Magnetization steps of spins 3/2 on a fan of 7 triangles

All 9 sites have spin s = 3/2. H = Σ J Sᵢ·Sⱼ over 15 bonds:
J = 1 on 1–2, 1–9, 2–3, 2–9, 3–4, 3–9, 4–5, 4–9, 5–6, 5–9, 6–7, 6–9, 7–8, 7–9, 8–9
Bound the lowest energy E(S) of each total spin. With M the total Sᶻ, which M are provably the ground state's in H − hM?

Bounds on E(S) are rounded outwards (lower ones down, upper ones up). Gaps, steps and percentages come from the printed numbers.

The polarized state has E(27/2) = 15×2.25 = 33.75. A magnon Σ uᵢS⁻ᵢ lowers this by ε if εuᵢ = Σⱼ J sⱼ(uᵢ − uⱼ). Here Σⱼ J sⱼ is 3 on {1,8}, 4.5 on {2…7} and 12 on {9}, which leads to ε(ε − 9/2)(ε − 27/2)(ε² − 9ε + 63/4)(ε⁴ − 18ε³ + (225/2)ε² − (567/2)ε + 3807/16) = 0. The largest ε is 13.5. With each spin split into 2s spins 1/2, magnons are bosons whose hard cores and SᶻSᶻ repulsion (J > 0) only raise the energy, so E(27/2 − k) ≥ 33.75 − 13.5k, and ε is the saturation field. A mode with this ε has u = 1 on {1…8} and −8 on {9}.

For S = 21/2, split H − 10.4M into solvable pieces, whose minima add up to a lower bound. S(A) sums the spins on the sites A, and a ⊗ b → c gives the sizes of two spins and of their sum. M′ is a piece's own M:
  0.4 S₁·S₂ − 1.2M′ is least at 3/2 ⊗ 3/2 → 2: 0.4×(−0.75) − 1.2×2 = −2.7; likewise S₇·S₈
  0.3 S₂·S₃ − 0.9M′ is least at 3/2 ⊗ 3/2 → 2: 0.3×(−0.75) − 0.9×2 = −2.025; likewise S₆·S₇
  0.7 S₃·S₄ − 2.1M′ is least at 3/2 ⊗ 3/2 → 2: 0.7×(−0.75) − 2.1×2 = −4.725; likewise S₅·S₆
  S₄·S₅ − 3.05M′ is least at 3/2 ⊗ 3/2 → 3: 2.25 − 3.05×3 = −6.9
  0.6 S₂·S(1,3) − 2.7M′ is least at 3/2 ⊗ 3 → 7/2: 0.6×0 − 2.7×(7/2) = −9.45; likewise S₇·S(6,8)
  0.15 S₉·S(2,3,6,7) − 0.8M′ is least at 3/2 ⊗ 6 → 9/2: 0.15×(−10.5) − 0.8×(9/2) = −5.175
  0.2 S₉·S(2,4,5,7) − 1.1M′ is least at 3/2 ⊗ 6 → 9/2: 0.2×(−10.5) − 1.1×(9/2) = −7.05
  0.25 S₉·S(1,2,3,7,8) − 1.55M′ is least at 3/2 ⊗ 15/2 → 6: 0.25×(−12.75) − 1.55×6 = −12.4875; likewise S₉·S(1,2,6,7,8)
  0.05 S₉·S(1,2,4,5,8) − 0.35M′ is least at 3/2 ⊗ 15/2 → 6: 0.05×(−12.75) − 0.35×6 = −2.7375; likewise S₉·S(1,4,5,7,8)
  0.2 S₉·S(1,3,4,5,8) − 1.35M′ is least at 3/2 ⊗ 15/2 → 6: 0.2×(−12.75) − 1.35×6 = −10.65; likewise S₉·S(1,4,5,6,8)
  0.05 S(2,3,9)² − 0.25M′ is least at spin 3/2: 0.05×3.75 − 0.25×(3/2) = −0.1875; likewise S(6,7,9)²
  0.15 S(3,4,9)² − 0.75M′ is least at spin 3/2: 0.15×3.75 − 0.75×(3/2) = −0.5625; likewise S(5,6,9)²
Bonds in several pieces get their full J: 0.6 + 0.4 = 1 on 1–2; 2×0.25 + 2×0.2 + 2×0.05 = 1 on 1–9; 0.6 + 0.3 + 0.1 = 1 on 2–3; 2×0.25 + 0.2 + 0.15 + 0.1 + 0.05 = 1 on 2–9; 0.7 + 0.3 = 1 on 3–4; 0.3 + 0.25 + 0.2 + 0.15 + 0.1 = 1 on 3–9; 0.3 + 3×0.2 + 2×0.05 = 1 on 4–9 (and bonds equivalent by symmetry). The pieces' fields total 2.7 + 2×1.55 + 2×1.35 + 1.2 + 2×0.35 = 10.4 on 1, 8; 2.7 + 2×1.55 + 1.2 + 1.1 + 0.9 + 0.8 + 0.35 + 0.25 = 10.4 on 2, 7; 2.7 + 2.1 + 1.55 + 1.35 + 0.9 + 0.8 + 0.75 + 0.25 = 10.4 on 3, 6; 3.05 + 2.1 + 2×1.35 + 1.1 + 0.75 + 2×0.35 = 10.4 on 4, 5; 2×1.55 + 2×1.35 + 1.1 + 0.8 + 2×0.75 + 2×0.35 + 2×0.25 = 10.4 on 9. Subtract the squares' s(s+1) terms, 4.5. The sum is −2×2.7 − 2×2.025 − 2×4.725 − 6.9 − 2×9.45 − 5.175 − 7.05 − 2×12.4875 − 2×2.7375 − 2×10.65 − 2×0.1875 − 2×0.5625 − 4.5 = −114.675, so at M = S, E(S) ≥ −114.675 + 10.4S.

A moment bound minimizes ⟨H⟩ requiring only ⟨O†O⟩ ≥ 0 for spin polynomials O of a given degree (at degree 3, scalars and vectors on connected sites), and that S² acts as S(S+1) in the moments used. From degree 2 it also uses two facts about a sector's lowest state: ⟨[H, Sᵢ·Sⱼ×Sₖ]⟩ = 0, and ⟨[O, [H, O]]⟩ ≥ 0 for O = Σ c Sᵢ·Sⱼ. At S = 21/2 the sizes are 20 (<0.1 s), 366 (0.3 s) and 2008 (6 s) moments. Certified bounds on E(S), with the pieces retuned for each S:
S | multiplets | magnons ≥ | pieces ≥ | degree 1 ≥ | degree 2 ≥ | degree 3 ≥ | trial ≤
25/2 | 8 | 20.250 | 19.211 | −6.760 | 20.249 | 20.249 | 20.250
23/2 | 36 | 6.750 | 6.083 | −11.599 | 7.749 | 7.749 | 7.751
21/2 | 120 | −6.750 | −5.358 | −15.858 | −3.751 | −3.751 | −3.749
19/2 | 321 | −20.250 | −11.868 | −19.571 | −8.194 | −8.022 | −8.021
17/2 | 720 | −33.750 | −16.809 | −22.763 | −12.040 | −11.817 | −11.790
15/2 | 1392 | −47.250 | −21.750 | −25.450 | −15.338 | −15.083 | −15.032
13/2 | 2352 | −60.750 | −24.393 | −27.645 | −18.112 | −17.838 | −17.774
11/2 | 3501 | −74.250 | −27.036 | −29.355 | −20.380 | −20.098 | −20.028
9/2 | 4600 | −87.750 | −29.184 | −30.587 | −22.158 | −21.877 | −21.804
7/2 | 5300 | −101.250 | −30.705 | −31.339 | −23.452 | −23.182 | −23.110
5/2 | 5256 | −114.750 | −31.423 | −31.601 | −24.259 | −24.011 | −23.948
3/2 | 4269 | −128.250 | −31.608 | −31.354 | −24.545 | −24.339 | −24.294
1/2 | 2400 | −141.750 | −31.608 | −30.537 | −24.213 | −24.124 | −24.059
At S = 1/2 the degree 3 minimization didn't converge, so that bound holds but may be needlessly low.

Relative to the spectrum's width, about 33.75 + 24.294 = 58.044, the worst gaps to the trial energies are 203% for magnons (at S = 1/2), 13% for pieces (at S = 7/2), 47% for degree 1 (at S = 25/2), 0.61% for degree 2 (at S = 9/2) and 0.13% for degree 3 (at S = 9/2).

M = S is lowest wherever its trial energy − hS is below the lower bound − hS′ of every other spin S′. That proves these steps below saturation:
  M = 3/2 between h = 0 and −24.011 + 24.294 = 0.283
  M = 5/2 between h = −23.948 + 24.339 = 0.391 and −23.182 + 23.948 = 0.766
  M = 7/2 between h = −23.11 + 24.011 = 0.901 and −21.877 + 23.11 = 1.233
  M = 9/2 between h = −21.804 + 23.182 = 1.378 and −20.098 + 21.804 = 1.706
  M = 11/2 between h = −20.028 + 21.877 = 1.849 and −17.838 + 20.028 = 2.19
  M = 13/2 between h = −17.774 + 20.098 = 2.324 and −15.083 + 17.774 = 2.691
  M = 15/2 between h = −15.032 + 17.838 = 2.806 and −11.817 + 15.032 = 3.215
  M = 17/2 between h = −11.79 + 15.083 = 3.293 and −8.022 + 11.79 = 3.768
  M = 19/2 between h = −8.021 + 11.817 = 3.796 and −3.751 + 8.021 = 4.27
  M = 21/2 between h = −3.749 + 8.022 = 4.273 and 7.749 + 3.749 = 11.498
  M = 23/2 between h = 7.751 + 3.751 = 11.502 and 20.25 − 7.751 = 12.499
  M = 25/2 between h = 20.25 − 7.749 = 12.501 and 33.75 − 20.25 = 13.5
The widest of these, at 7/9 of the full M, spans 54% of the saturation field. With the upper and lower bounds swapped, the same test shows that S = 1/2 is never lowest at any h ≥ 0.